Two bosons and an impurity in a one-dimensional trap

Two identical bosons A of mass 3 and an atom B of mass 1 move on a continuous line, each in a harmonic trap with ħ = ω = 1. Pairs repel by gδ(x − x′), with g(AA) = 1 and g(AB) = 10. E is the third level of odd parity of the internal motion, without the centre of mass's ½.

Bounds are rounded outwards (lower ones down, upper ones up). Gaps come from the printed numbers.

In mass-scaled coordinates this is a plane oscillator, where a pair of reduced mass μ makes a δ line of strength γ = g√μ: 1√(3/2) = 1.2247 for AA and 10√(3/4) = 8.6603 for AB. Each ordering fills a wedge of angle φ, with cos²φ = (3/2) × (3/4)/3² = 1/8 (69.295°) for AAB and cos²φ = (3/4) × (3/4)/1² = 9/16 (41.410°) for ABA. Free levels are 2, 4, 4, 6, 6, 6, 8, 8, …, and hard cores on all three pairs give 1 + 360°/69.295° in AAB, so 4 ≤ E ≤ 6.196.

In the free states with (3, 0) and (1, 2) quanta along and across AA, √π V = 1.2247 × [[1, 0], [0, 1/2]] + 2 × 8.6603 × [[0.1455, −0.1302], [−0.1302, 0.4521]] ≈ [[3.745, −2.255], [−2.255, 8.443]], with eigenvalues 2.838 and 9.350, so first order estimates 4 + 9.350/√π = 9.275, beyond even the hard-core value.

Weinstein weakens each line by letting it act on only n Hermite modes. With G their free resolvent, each negative eigenvalue of 1/γ + G(ε) is a level lifted above ε. Take ε = 4.66 and the mode x exp(−x²/2), which leaves 3.16 for the motion across. On one line G = Γ(−1.33)/2Γ(−0.83) = −0.2339. Between lines whose directions differ by θ, √π G = Σⱼ C(2j, j) 4⁻ʲ cos²ʲ⁻¹θ (cos²θ − 2j sin²θ)/(2j + 2 − ε):
AA and AB, θ = 69.295°: √(1/8) × [−1/2.66 + (13/16)/0.66 − (81/512)/1.34 − (205/8192)/3.34 − 0.00367/5.34 + …], so the whole series gives G = 0.1454
AB and the other AB, θ = 180° − 41.410°: −√(9/16) × [−1/2.66 + (5/32)/0.66 − (513/2048)/1.34 − 0.204/3.34 − 0.143/5.34 + …], so G = 0.1862.
On AA and the normalized sum of the AB modes (whose coupling to AA gains √2), 1/γ + G = [[0.8165 − 0.2339, 0.2056], [0.2056, 0.1155 − 0.2339 + 0.1862]], with eigenvalues −0.0042 and 0.655. Of three free levels under 4.66, two can stay, so E ≥ 4.66. At 4.71, [[0.624, 0.182], [0.182, 0.117]] lifts zero of three, too few.

Rayleigh–Ritz with polynomials in each wedge's polar coordinates gives upper bounds. Gaps are relative to the shift from 4, about 1.22.
n | trial functions | lower | upper | gap | time
1 | hard cores | 4.66 | 6.20 | 126% | 80 ms
2 | 12 | 5.20 | 5.82 | 51% | 80 ms
4 | 40 | 5.21877 | 5.21958 | 0.066% | 0.095 s
8 | 84 | 5.2188734 | 5.2188810 | 0.00062% | 0.14 s
16 | 180 | 5.21887886 | 5.21887977 | 7.5×10⁻⁵% | 0.27 s
So 5.21887886 ≤ E ≤ 5.21887977. Eight modes give 4.796 without AA (whose trial ⟨V⟩ is 0.333) and 4.447 without AB (whose trial ⟨V⟩ is 0.102).

The same methods enclose the other low levels of this symmetry.
level | free | bounds (lower at n = 8) | all cores hard
lowest | 2 | [2.777581, 2.777653] | 1 + 180°/69.295° ≈ 3.598 in AAB
second | 4 | [4.70146, 4.70169] | 3 + 180°/69.295° ≈ 5.598 in AAB
fourth | 6 | [6.64958, 6.65006] | 5 + 180°/69.295° ≈ 7.598 in AAB
fifth | 6 | [7.179158, 7.179186] | 3 + 360°/69.295° ≈ 8.195 in AAB
sixth | 6 | [7.693021, 7.693031] | 1 + 540°/69.295° ≈ 8.793 in AAB

Scaling all couplings:
g(AA), g(AB) | lower at n = 16 | upper
0.1, 1 | 4.3886932 | 4.3886933
0.5, 5 | 4.9365684 | 4.9365687
2, 20 | 5.5274821 | 5.5274834
10, 100 | 6.0230002 | 6.0230005